A lower bound from overlapping impurity models for a 16-site piece of the square lattice in the attractive Hubbard model

The sites, with one orbital each, lie on a square grid:

 1   2   3
 4       5   6   7   8   9
10  11  12  13  14  15  16

The 20 nearest-neighbour bonds are 1–2–3, 5–6–7–8–9, 10–11–…–16, 1–4, 3–5, 4–10, 5–12, 6–13, 7–14, 8–15 and 9–16. The Hamiltonian is H = −t Σ hᵢⱼ + U Σ nᵢ↑nᵢ↓, where hᵢⱼ = Σσ (c†ᵢσ cⱼσ + h.c.) hops along a bond. Here t = 1 and U = −2, so energies are in units of t.

We bound E₀, the lowest energy of this finite lattice model with 14 electrons, by writing H as small impurity models plus free electrons.

Bounds are rounded outwards (lower ones down, upper ones up). Gaps and their percentages come from the printed numbers.

The one-electron levels are ±2.781, ±2.205, ±1.759, ±1.461, ±1.208, ±0.720, ±0.408 and ±0.179, so 14 free electrons close a shell below a gap of 0.229. The best determinant found gives −27.293 and a matrix-product state of bond dimension 320 gives E₀ ≤ −28.360. The difference, 1.067, serves as the correlation energy.

Let P be the spin-summed density matrix of free electrons at a temperature τ. For τ = 0.5, the best of seven tried for single sites, the chemical potential is −0.32 and the occupations, each rounded from its full value, are 1.99, 1.95, 1.89, 1.81, 1.71, 1.38, 1.08, 0.86, 0.54, 0.38, 0.22, 0.09, 0.05, 0.03, 0.01 and under 0.01. In P, site i is tied to just one other orbital, its bath fᵢ ∝ Σ Pᵢⱼcⱼ over j ≠ i. Since −2n↑n↓ = −(n − 1)² − (n − 1), we take from H, for each site, the two-orbital piece −(nᵢ − 1)² − vΣσ(c†ᵢσfᵢσ + h.c.) + a(nᵢ − 1) + b(Σσ f†ᵢσfᵢσ − 1), with fᵢ normalized. What remains has no interaction, and the lowest energies of all the parts add up to a lower bound, although the fᵢ overlap. A piece's lowest energy is taken over all electron numbers. Below, fᵢ is row i of 100P, rounded and without its smallest entries, for the first of the equivalent sites; v, a and b are tuned; and the slack is the piece's mean in the symmetry-averaged trial state less its bound.

sites | fᵢ ∝ | v | a | b | energy ≥ | slack
1, 4 | 55c₂ + 55c₄ + 7c₃ − 7c₅ + 7c₁₀ − 7c₁₁ − 4c₁₂ + 3c₁₃ | 0.44 | 0.17 | 0.14 | −1.5135 | 0.087
2, 10 | 55c₁ + 55c₃ + 7c₄ − 7c₁₀ + 6c₅ − 6c₆ − 4c₁₁ − 4c₁₂ + 3c₁₄ | 0.44 | 0.16 | 0.13 | −1.5135 | 0.083
3, 11 | 55c₂ + 51c₅ − 11c₁₃ + 7c₁ − 7c₄ + 4c₆ − 4c₇ − 4c₁₀ − 4c₁₁ + 4c₁₂ − 3c₁₄ + 3c₁₅ | 0.45 | 0.19 | 0.15 | −1.5318 | 0.093
5, 12 | 51c₃ + 43c₆ + 40c₁₂ − 14c₁₄ − 7c₁ + 6c₂ + 6c₁₃ − 4c₄ − 4c₁₀ + 4c₁₁ − 3c₁₅ + 3c₁₆ | 0.45 | 0.19 | 0.14 | −1.5331 | 0.090
6, 13 | 45c₇ + 43c₅ + 37c₁₃ − 14c₁₅ − 11c₁₁ + 7c₁₄ − 6c₂ + 6c₁₂ + 4c₃ − 4c₁₆ + 3c₄ + 3c₈ | 0.4 | 0.21 | 0.16 | −1.4477 | 0.123
7, 14 | 46c₈ + 45c₆ + 37c₁₄ − 18c₁₆ − 14c₁₂ + 7c₁₃ + 5c₁₅ − 4c₃ + 3c₁₀ − 3c₁₁ | 0.52 | 0.17 | 0.12 | −1.6567 | 0.105
8, 15 | 47c₉ + 46c₇ + 34c₁₅ − 14c₁₃ + 10c₁₆ + 5c₁₄ + 3c₆ + 3c₁₁ − 3c₁₂ | 0.4 | 0.23 | 0.19 | −1.4462 | 0.102
9, 16 | 52c₁₆ + 47c₈ − 18c₁₄ + 10c₁₅ − 4c₁₃ + 3c₁₂ | 0.37 | 0.21 | 0.18 | −1.3949 | 0.088

The 16 pieces add up to at least −24.0748. H's one-body matrix less theirs has eigenvalues e = −2.042, −1.563, −1.056, −0.788, −0.608, −0.414, −0.386, −0.384 (twice), −0.381, −0.359, −0.024, 0.196, 0.456, 0.892 and 1.366, and the remainder is Σ e(n − 1) over those orbitals, plus (U/2)(14 − 16) = 2. With 14 electrons Σ e(n − 1) is at least −8.235, so E₀ ≥ 2 − 8.235 − 24.0748 = −30.3098. The 16 pieces' slacks add up to 1.542, which is 79% of the 1.9498 between this and the upper bound. The pieces take so much hopping that the gap at the Fermi level shrinks from 0.229 to almost nothing in the remainder.

With P unrounded, τ sets how far the baths reach. A piece can also be a bond with its baths (orthogonalized to it and each other), any one-body terms and tuned shares of U. Each bound is found and verified in about 0.2 s for sites and 1.3 s for bonds, and gaps are shares of the correlation energy.

τ | neighbours' share of Σ Pᵢⱼ², i ≠ j | E₀ ≥ from 16 sites | gap | E₀ ≥ from 20 bonds | gap
0.1 | 80% | −30.910 | 239% | −30.116 | 165%
0.2 | 85% | −30.523 | 203% | −29.724 | 128%
0.3 | 89% | −30.351 | 187% | −29.506 | 107%
0.5 | 93% | −30.298 | 182% | −29.327 | 91%
0.7 | 96% | −30.381 | 189% | −29.289 | 87%
1 | 98% | −30.581 | 208% | −29.336 | 91%
2 | 99.7% | −30.830 | 231% | −29.468 | 104%

Without baths, the bounds and gaps are −35.084 (630%) for sites, −33.288 (462%) for bonds, −31.490 (293%) for triples and −30.233 (176%) for connected sets of four. At best, −29.289 ≤ E₀ ≤ −28.360. At other U, the best of those temperatures give:

U | best determinant | E₀ ≤ | τ | E₀ ≥ from sites | gap | τ | E₀ ≥ from bonds | gap
−0.5 | −22.623 | −22.688 | 0.1 | −23.067 | 583% | 0.1 | −22.885 | 303%
−1 | −24.167 | −24.430 | 0.2 | −25.333 | 343% | 0.3 | −24.954 | 199%
−4 | −36.099 | −38.025 | 1 | −40.945 | 152% | 1 | −39.164 | 59%
−8 | −60.369 | −61.883 | 2 | −64.610 | 180% | 2 | −62.729 | 56%